The Lipkin–Meshkov–Glick model with 14 fermions: bounds from sums of squares

14 fermions occupy two 14-fold levels a distance 20 apart, in the multiplet of largest quasi-spin. They have the pair-scattering term −(S₊² + S₋²)/2 and an exchange term −2 (S_x² + S_y²). On the 15 states of S = 7, with [S_x, S_y] = iS_z,
H = −3 S_x² − S_y² + 20 S_z.
Bound the lowest eigenvalue E.

Bounds are rounded outwards (lower ones down, upper ones up). Gaps and percentages come from the printed numbers, unless stated otherwise.

A coherent state along the unit vector n has ⟨S_x²⟩ = 45.5 n_x² + 3.5, so ⟨H⟩ = −136.5 n_x² − 45.5 n_y² + 140 n_z − 14. At n = (√0.736831, 0, −0.513), E ≤ −186.3974. At the unrounded minimum the curvatures of ⟨H⟩/S are 26.000 and 28.744, so harmonic fluctuations would lower its −186.39744 by (√28.744 − √26.000)²/4, to −186.41464 (uncertified). With m the projection on the unrounded best n, the states m = 6 and 5 lie 27.4 and 52.1 above m = 7, and |⟨7|H|5⟩| ≈ 1.01. Mixing m ≥ 5 gives E ≤ −186.41751 and m ≥ 3 gives E ≤ −186.41894.

Berezin–Lieb. H is an integral over coherent-state projectors, which resolve the identity, of a function found by S_x → 8 n_x and S_x² → 8·8.5 n_x² − 4. So E is at least that function's minimum on the sphere. The function is −204 n_x² − 68 n_y² + 160 n_z + 16. Adding 204 (n² − 1) and completing squares, E ≥ 16 − 204 − 80²/204 ≥ −219.3726.

Real squares. Adding 3 times the Casimir S_x² + S_y² + S_z² = 56 gives H + 168 = 2 S_y² + 3 S_z² + 20 S_z. Completing each square, E ≥ −168 − 10²/3 ≥ −201.3334. Equality would need the sharp values S_y = 0 and S_z ≈ −3.33, against ΔS_x ΔS_y ≥ |⟨S_z⟩|/2 ≈ 1.665.

Complex squares are positive too, and bring in the commutators:
A = 0.00274 S_x − 0.074 iS_y, A†A = 0.0000075076 S_x² + 0.005476 S_y² + 0.00020276 S_z,
B = 3.00274 S_z + 9.963, B†B = 9.0164475076 S_z² + 59.83259724 S_z + 99.261369.
With 3.00274 times the Casimir,
H + 168.15344 = 0.00274 S_x² + 2.00274 S_y² + 3.00274 S_z² + 20 S_z = A†A/0.00274 + B†B/3.00274 + r S_y² − 9.963²/3.00274,
where r = 2.00274 − 0.074²/0.00274 ≈ 0.0042 > 0. So E ≥ −168.15344 − 9.963²/3.00274 ≥ −201.2104.

Diagonalization gives E ≤ −186.419562, which is about 0.0221 below the best coherent state's −186.39744. Gaps are shares of that 0.0221. The ground state's unrounded moments give ⟨A†A/0.00274⟩ ≈ 7.2, ⟨B†B/3.00274⟩ ≈ 7.5 and ⟨r S_y²⟩ ≈ 0.016. The harmonic estimate is too high by 22%. The best sums of squares of polynomials of degree d in the spin give these bounds, beside the (uncertified) moments of their dual solutions. Each row has its own certificate, which isn't printed, so d = 1 can beat the rounded squares above.
d | operators | E ≥ | gap | ⟨S_x²⟩ | ⟨S_y²⟩ | ⟨S_z²⟩ | ⟨S_z⟩ | time
1 | 4 | −201.210113 | 66926% | 44.93 | 0.06 | 11.01 | −3.32 | 20 ms
2 | 9 | −186.454386 | 158% | 37.06 | 3.80 | 15.14 | −3.57 | 50 ms
3 | 16 | −186.420701 | 5.2% | 37.07 | 3.70 | 15.23 | −3.58 | 0.1 s
4 | 25 | −186.419563 | 0.0045% | 37.07 | 3.71 | 15.22 | −3.58 | 0.4 s
exact | – | −186.419563 | – | 37.07 | 3.71 | 15.22 | −3.58 | –

For other spins, with the linear terms multiplied by S/7, the energy, that scale and each method's gap are below. The row S = 7 uses the figures above, and the others unrounded ones.
S | E ≤ | scale | Berezin–Lieb | real squares | d = 1 | d = 2
7/2 | −48.2517 | 0.0295 | 60171% | 24856% | 24498% | 26%
7 | −186.4195 | 0.0221 | 149109% | 67483% | 66926% | 158%
14 | −733.3346 | 0.0630 | 100242% | 47583% | 47370% | 33%
28 | −2909.1764 | 0.146 | 84607% | 41173% | 41077% | 10%